Is there a gap in a qutrit chain with the moves 01 ↔ 10 and 12 ↔ 21?

Each site of an infinite chain has the states |0⟩, |1⟩, |2⟩, and H = Σhᵢ, where hᵢ acts on 2 consecutive sites as P₁ + 3P₂ + 2P₃, with orthogonal projectors on
P₁: |01⟩ − 2|10⟩
P₂: 3|12⟩ − |21⟩
P₃: the span of |11⟩, |22⟩
Bound Δ, the infimum of the positive spectrum over all finite defects and domain walls between zero-energy states.

All bounds are rounded outwards (lower ones down, upper ones up). The percentage after “at least” comes from the printed bounds, and is rounded down.

The moves conserve the counts N(1) and N(2). Up to period 3, the repeating patterns on which no term acts are 0, 02 and 002.

Upper bounds. H maps a finite defect in such patterns only to other shapes and positions of it, and any positive level among these is at least Δ (z is the Bloch phase per step, tried at ±1). A search of hundreds of defects for low levels gave these examples:
- …0202 1 0202… and …2020 1 2020… form a closed class, which travels in steps of 2. On it 10H = [[11,−9−4z⁻¹], [−9−4z,29]]. At z = 1 the lowest level is (4 − √10)/2 ≤ 0.4189.
- …000 1 000… only hops, in steps of 1. On it 5H = 5 − 2z − 2z⁻¹. At z = 1 this is 1/5.

On 3 sites, h₁+h₂ splits the strings on which it acts into connected classes:
001 010 100: [[1,−2,0], [−2,5,−2], [0,−2,4]]/5, eigenvalues 0, 3/5, 7/5
011 101 110: [[11,−2,0], [−2,5,−2], [0,−2,14]]/5, characteristic polynomial 25x³ − 150x² + 271x − 134, eigenvalues 0.805, 2.30, 2.90
012 021 102: [[29,−9,−4], [−9,3,0], [−4,0,8]]/10, characteristic polynomial x(50x² − 200x + 123), eigenvalues 0, (20 − √154)/10, (20 + √154)/10
022 (and 1 more with this spectrum): 2
111 (and 1 more with this spectrum): 4
112 121 211 (and 1 more with this spectrum): [[47,−9,0], [−9,30,−9], [0,−9,23]]/10, characteristic polynomial 100x³ − 1000x² + 3019x − 2676, eigenvalues 1.59, 3.27, 5.14
120 201 210: [[27,0,−9], [0,2,−4], [−9,−4,11]]/10, characteristic polynomial x(25x² − 100x + 69), eigenvalues 0, (10 − √31)/5, (10 + √31)/5

Lower bounds. Let εₘ be the least nonzero level of m consecutive terms with open ends. Terms more than 1 apart commute, so their products are ≥ 0, and ‖h‖ ≤ 3. Squaring the block and adding its translates, as Knabe did, then gives Δ ≥ (mεₘ − 3)/(m − 1), which no length below makes positive. Gosset and Mozgunov's weights j(m + 1 − j) on the terms give (ε₇ − 1/4) at m = 7. A semidefinite program also finds a γ for which H² − γH splits into positive m-term pieces and positive distant products, so Δ ≥ γ.
m | largest matrix | εₘ ≥ | in the class of | Gosset–Mozgunov | unknowns in the program | γ | seconds
2 | 3 | 3/5 | 001 | none | 4 | 0.199999 | 0.03
3 | 6 | 0.4343 | 0001 | none | – | not run | 0.01
4 | 10 | 0.3527 | 00001 | none | – | not run | 0.03
5 | 20 | 0.3071 | 000001 | none | – | not run | 0.07
6 | 35 | 0.2792 | 0000001 | none | – | not run | 0.3
7 | 70 | 0.2608 | 00000001 | 0.0108 | – | not run | 0.6

A short certificate, checked exactly, is M = {h₁,h₂} + ΣᵢΣ_P aᵢ(P) g(P) Pᵢ ≥ 0, where h = Σg(P) P:
projector | g | a₁, a₂ | g − Σa
P₁ | 1 | 2/5, 2/5 | 1/5
P₂ | 3 | 1, 9/5 | 1/5
P₃ | 2 | 1/2, 13/10 | 1/5
The anticommutators have total weight 1 at distance 1, as in H², and farther terms commute and have products ≥ 0. So the translates of M add up to at most H² − (1/5)H, and Δ ≥ 1/5. On each class of connected states on which a term acts, M is
001 010 100: [[2,−6,4], [−6,18,−12], [4,−12,8]]/25, eigenvalues 0 (×2), 28/25
011 101 110: [[87,−26,4], [−26,18,−32], [4,−32,113]]/25, characteristic polynomial 625x³ − 5450x² + 11715x − 714, eigenvalues 0.0628, 3.60, 5.06
012 021 102: [[301,−90,−62], [−90,27,18], [−62,18,16]]/50, characteristic polynomial x(2500x² − 17200x + 1107), eigenvalues 0, 0.0650, 6.82
022: 13/5
111 (and 1 more with this spectrum): 58/5
112 121 211: [[1666,−585,81], [−585,486,−297], [81,−297,410]]/100, eigenvalues 0.635, 5.68, 19.3
120 201 210: [[135,18,−81], [18,4,−14], [−81,−14,55]]/50, characteristic polynomial x(625x² − 2425x + 276), eigenvalues 0, (97 − √8305)/50, (97 + √8305)/50
122 212 221: [[1610,−513,81], [−513,678,−369], [81,−369,274]]/100, eigenvalues 0.273, 6.65, 18.7
220: 1

The certificate meets the last defect's level, so Δ = 1/5 exactly. The level ε₇ exceeds Δ by at least 30%.